Weighted clusters for the spin-1 bilinear-biquadratic model on a modulated hyperoctagon lattice, J = (−1, −0.3, −0.2), b = 2

Spins 1 sit on an infinite hyperoctagon lattice with a periodic pattern of couplings. Its 3D cell has eight sites (A1 to A8), and A8(−1,0,0) is A8 shifted by (−1,0,0) cells. Each cell's twelve bonds form three symmetry classes:
class 1, J₁ = −1: A1–A8, A2–A3, A4–A5, A6–A7 (making dimers)
class 2, J₂ = −0.3: A1–A2, A3–A8(−1,0,0), A4–A7(1,0,0), A5–A6 (making dimers)
class 3, J₃ = −0.2: A1–A4, A2–A5(0,−1,0), A3–A6(0,−1,1), A7–A8(−1,0,−1) (making dimers)
H = Σ J [Sᵢ·Sⱼ + b (Sᵢ·Sⱼ)²] counts each bond once, with b = 2 and ħ = 1. Bound the ground-state energy per site, e.

Bounds are rounded outwards (lower ones down, upper ones up), and a tiny safety margin can shift even round values. Gaps and percentages come from the printed numbers.

Let c₁, c₂, c₃ be the means of ⟨S·S⟩ over each class and q₁, q₂, q₃ those of ⟨(S·S)²⟩ over each class. Then e = −0.5 c₁ − 0.15 c₂ − 0.1 c₃ − q₁ − 0.3 q₂ − 0.2 q₃. One bond has S·S = −2, −1, 1 at total spin 0, 1, 2, with levels −6, −1, −3 in class 1; −1.8, −0.3, −0.9 in class 2; −1.2, −0.2, −0.6 in class 3. Term by term, e ≥ −(1/2) × 6 − (1/2) × 1.8 − (1/2) × 1.2 = −4.5000.

Any state bounds e from above. These repeat a unit along the given cell vectors, perhaps with commuting or disjoint gates on top, so that interval arithmetic can evaluate them on the infinite lattice.
optimized unit | repeated by | e ≤
eight unentangled spins | (1,0,0) (0,1,0) (0,0,1) | −3 + 10⁻⁶
two 8-site clusters | (1,1,0) (1,0,1) (0,1,1) | −3.6799
two 8-site clusters joined by four 3-site and two 2-site gates | (1,1,0) (1,0,1) (0,1,1) | −3.6809

For Anderson's cluster bound, spread one cell's total couplings, −4 for c₁, −1.2 for c₂, −0.8 for c₃, −8 for q₁, −2.4 for q₂ and −1.6 for q₃, over the matching terms in a cluster, to make an operator W. Averaged over its symmetry copies, ⟨W⟩ = 8e in the ground state, so e ≥ λ/8 for its lowest eigenvalue λ. The weights can be tuned, and other terms added with weights that cancel over equivalent places, since neither changes that average. These are five of 38 clusters tried with tuned weights, each the best trade-off of bound and simplicity in its size range, except IV, picked as a weaker contrast:
I, A1 with its three neighbours and one further site: A1, A2, A4, A8, A3
II, a class-2 bond with its four neighbours: A1, A2, A3, A8, A4, A5(0,−1,0)
III, a class-1 bond with its four neighbours and two further sites: A1, A8, A2, A3(1,0,0), A4, A7(1,0,1), A3, A2(1,0,0)
IV, a class-2 bond with its four neighbours and two further sites: A1, A2, A3, A8, A4, A5(0,−1,0), A5, A4(0,−1,0)
V, a class-1 bond with its four neighbours and four further sites: A1, A8, A2, A3(1,0,0), A4, A7(1,0,1), A3, A2(1,0,0), A5, A6(1,0,1)

The table has certified lower bounds on e, with the number of free weights in brackets. The gap is from a row's best bound to the best trial state's energy, relative to 1.6809, that state's depth below the infinite-temperature energy −2.
cluster | sites | bonds by class | equal weights | tuned weights | added pair terms | added four-site terms | gap | seconds
I | 5 | 2+1+1 | −3.7398 | −3.7266 (2) | −3.7263 (4) | none free | 2.7% | 0.1
II | 6 | 2+1+2 | −3.7263 | none free | none free | none free | 2.7% | <0.1
III | 8 | 3+2+2 | −3.7527 | −3.7088 (2) | −3.7088 (4) | none free | 1.7% | 0.7
IV | 8 | 4+1+2 | −3.7667 | −3.7216 (2) | −3.7213 (4) | none free | 2.4% | 0.6
V | 10 | 5+2+2 | −3.7374 | −3.6983 (4) | −3.6982 (8) | not run | 1.0% | 28
On V, tuned weights close 69% of the gap from −3.7374 and added pair terms 0.18%.

Number the sites of III from 1 to 8. Each row's terms share its weight evenly.
for | terms | equal weight | mean in a ground state of that W | tuned weight
c₁ | 1–2 | −4/3 | −1.523 | −4.4
c₁ | 3–7, 4–8 | −8/3 | −1.943 | 0.4
c₂ | 1–3, 2–4 | −1.2 | −0.056 | −1.2
c₃ | 1–5, 2–6 | −0.8 | −0.420 | −0.8
q₁ | 1–2 | −8/3 | 3.505 | −7.9
q₁ | 3–7, 4–8 | −16/3 | 3.943 | −0.1
q₂ | 1–3, 2–4 | −2.4 | 1.569 | −2.4
q₃ | 1–5, 2–6 | −1.6 | 2.185 | −1.6
Equal weights let q₁ be 3.505 on 1–2 but 3.943 on the equivalent 3–7. Tuning gives these two terms the weights −7.9 and −0.050, and both means become 3.888 in a mixture of the tuned W's lowest states. For total Sᶻ = 0, 1, 2, 3, 4, W's lowest levels are −29.6700, −29.5875, −29.5875, −29.2330, −28.9295, and no other sector goes below the least of them. With these rounded weights, interval Cholesky factorization proves W ≥ −29.6700, so e ≥ −3.7088.

The best lower bound is the table's entry for V with added pair terms, whose certificate isn't printed. So −3.6982 ≤ e ≤ −3.6809, which is 0.6809 to 0.6982 below the unentangled state's −3. Diagonalizing 8 sites with periods (1,0,0) (0,1,0) (0,0,1) gives an uncertified −3.7165, which the lower bound rules out for the infinite lattice.
uncertified mean | optimum of cluster V | best trial state | difference × coefficient in e
c₁ | −1.9164 | −1.9699 | 0.0268
c₂ | −0.0333 | −0.0156 | −0.0027
c₃ | −0.0184 | −0.0010 | −0.0017
q₁ | 3.9159 | 3.9698 | −0.0539
q₂ | 1.5131 | 1.4327 | 0.0241
q₃ | 1.4667 | 1.3433 | 0.0247
The last column adds up to 0.0173, which is cluster V's gap.

Retuning cluster III, without added terms, at other values of b gives these bounds, beside some of its uncertified means:
b | e ≥ | q₁ | q₂ | q₃
0.5 | −1.1251 | 1.00 | 1.00 | 1.00
1 | −1.5001 | 1.79 | 1.79 | 1.79
1.5 | −2.5505 | 3.73 | 1.64 | 1.74
2.5 | −4.8775 | 3.92 | 1.50 | 1.56
3 | −6.0490 | 3.94 | 1.48 | 1.54
4 | −8.3951 | 3.95 | 1.47 | 1.53
Used as a trial state at another b, the original ground state has energy e + (−0.5 q₁ − 0.15 q₂ − 0.1 q₃)(b − 2), which can't be below that row's bound. Since e ≤ −3.6809, b = 4 gives 0.5 q₁ + 0.15 q₂ + 0.1 q₃ ≤ (−8.3951 + 3.6809)/(−2) ≤ 2.358 and b = 1.5 gives 0.5 q₁ + 0.15 q₂ + 0.1 q₃ ≥ (−2.5505 + 3.6809)/0.5 ≥ 2.260.